Frustrating spins 1/2 on a polyhedron of 4 triangles, 3 quadrilaterals and 3 hexagons

All 13 sites have spin s = 1/2. H = Σ J Sᵢ·Sⱼ over 21 bonds:
J = 2 on 1–2, 1–12, 4–5, 5–7, 9–10, 10–11
J = 1 on 1–3, 2–8, 5–6, 7–8, 8–9, 10–13
J = x on 2–3, 3–4, 4–11, 4–12, 6–7, 6–11, 9–13, 11–12, 12–13
As x rises from 0, bound the first point x* at which the ground state's total spin changes.

Bounds are rounded outwards (lower ones down, upper ones up), and the intercepts and slopes of the states' lines are rounded up. Percentages come from the printed bounds.

Write H = A + xB. For x ≤ 0, Lieb–Mattis applies to the sublattices {1,5,8,10} and {2,3,4,6,7,9,11,12,13}, of spins 4×1/2 = 2 and 9×1/2 = 9/2, so S = 5/2. Let E be the lowest energy with S = 5/2, and F that of the other 6 sectors. Certified diagonalization (0.2 s) gives, at x = 0:
S | multiplets | energy ≥ | slope ⟨B⟩ ≤
1/2 | 429 | −7.194 | −0.157
3/2 | 572 | −7.355 | 0.576
5/2 | 429 | −7.479 | 1.531
7/2 | 208 | −6.027 | 1.662
9/2 | 65 | −2.565 | 1.994
11/2 | 12 | 0.938 | 2.177
The one sector left out has energy ≥ 4.499.

Split B into solvable pieces, with S(…) summing spins:
  S₃·S(2,4) ≥ −(1/2)×(1 + 1) = −1; likewise S₆·S(7,11) and S₁₃·S(9,12)
  0.5 S(4,11,12)² ≥ 0.5×(1/2)×(3/2) = 0.375
Subtract the squares' s(s+1) terms, 1.5×0.75 = 1.125. So B ≥ −3×1 + 0.375 − 1.125 = −3.75. By Weyl, F ≥ −7.355 − 3.75x while E's state at x = 0 gives E ≤ −7.478 + 1.531x, so x* ≥ 0.123/5.281 ≥ 0.0232.

E and F are concave, so they lie above their chords and below their states' lines ⟨A⟩ + x⟨B⟩. The spin holds while one of E's lines is under F's chords, and has changed once one of F's lines is under E's chords. A coarse scan first finds the spin changed at x = 0.5, so start there.
x = 0.5: E ≥ −6.84 with line −7.316 + 0.956x, and F ≥ −7.609 (S = 1/2) with line −6.777 − 1.662x.
  −7.478 + 1.531x minus F's chord is −0.123 at 0 and 0.8965 at 0.5, so x* ≥ 0.5×0.123/1.0195 ≥ 0.060.
  S = 3/2's line from x = 0, −7.354 + 0.576x, minus E's chord is 0.125 at 0 and −0.226 at 0.5, so x* ≤ 0.5×0.125/0.351 ≤ 0.18.
x = 0.1: E ≥ −7.33 with line −7.474 + 1.448x, and F ≥ −7.306 (S = 3/2) with line −7.346 + 0.411x.
  [0, 0.1] is safe: at worst, at 0.1, −7.329 < −7.306.
  −7.474 + 1.448x minus F's chord is −0.0232 at 0.1 and 0.859 at 0.5, so x* ≥ 0.1 + 0.4×0.0232/0.8822 ≥ 0.110.
  −7.346 + 0.411x minus E's chord is 0.0251 at 0.1 and −0.3005 at 0.5, so x* ≤ 0.1 + 0.4×0.0251/0.3256 ≤ 0.131.
x = 0.14: E ≥ −7.2725 with line −7.4699 + 1.4107x, and F ≥ −7.2906 (S = 3/2) with line −7.3384 + 0.3425x.
  −7.4699 + 1.4107x minus F's chord is −0.02283 at 0.1 and 0.018198 at 0.14, so x* ≥ 0.1 + 0.04×0.02283/0.041028 ≥ 0.1222.
  −7.3384 + 0.3425x minus E's chord is 0.02585 at 0.1 and −0.01795 at 0.14, so x* ≤ 0.1 + 0.04×0.02585/0.0438 ≤ 0.1237.
x = 0.123: E ≥ −7.2967 with line −7.472 + 1.4266x, and F ≥ −7.2966 (S = 3/2) with line −7.3422 + 0.3714x.
  −7.472 + 1.4266x minus F's chord is −0.02334 at 0.1 and 0.0000718 at 0.123, so x* ≥ 0.1 + 0.023×0.02334/0.0234118 ≥ 0.1229.
  −7.3422 + 0.3714x minus E's chord is 0.0001822 at 0.123 and −0.017704 at 0.14, so x* ≤ 0.123 + 0.017×0.0001822/0.0178862 ≤ 0.1232.

So 0.1229 ≤ x* ≤ 0.1232. The width is 0.24% of the lower end, and Weyl's bound reached 19% of that end. To first order in x, S = 3/2 would cross at (−7.355 + 7.479)/(1.531 − 0.576) ≈ 0.130. Classical spins start to cant near 0.0861. Further diagonalization finds a ground state with S = 3/2 at x = 0.124; S = 1/2 at x = 0.5, 1, 1.5, 2, 3, 5 and 10.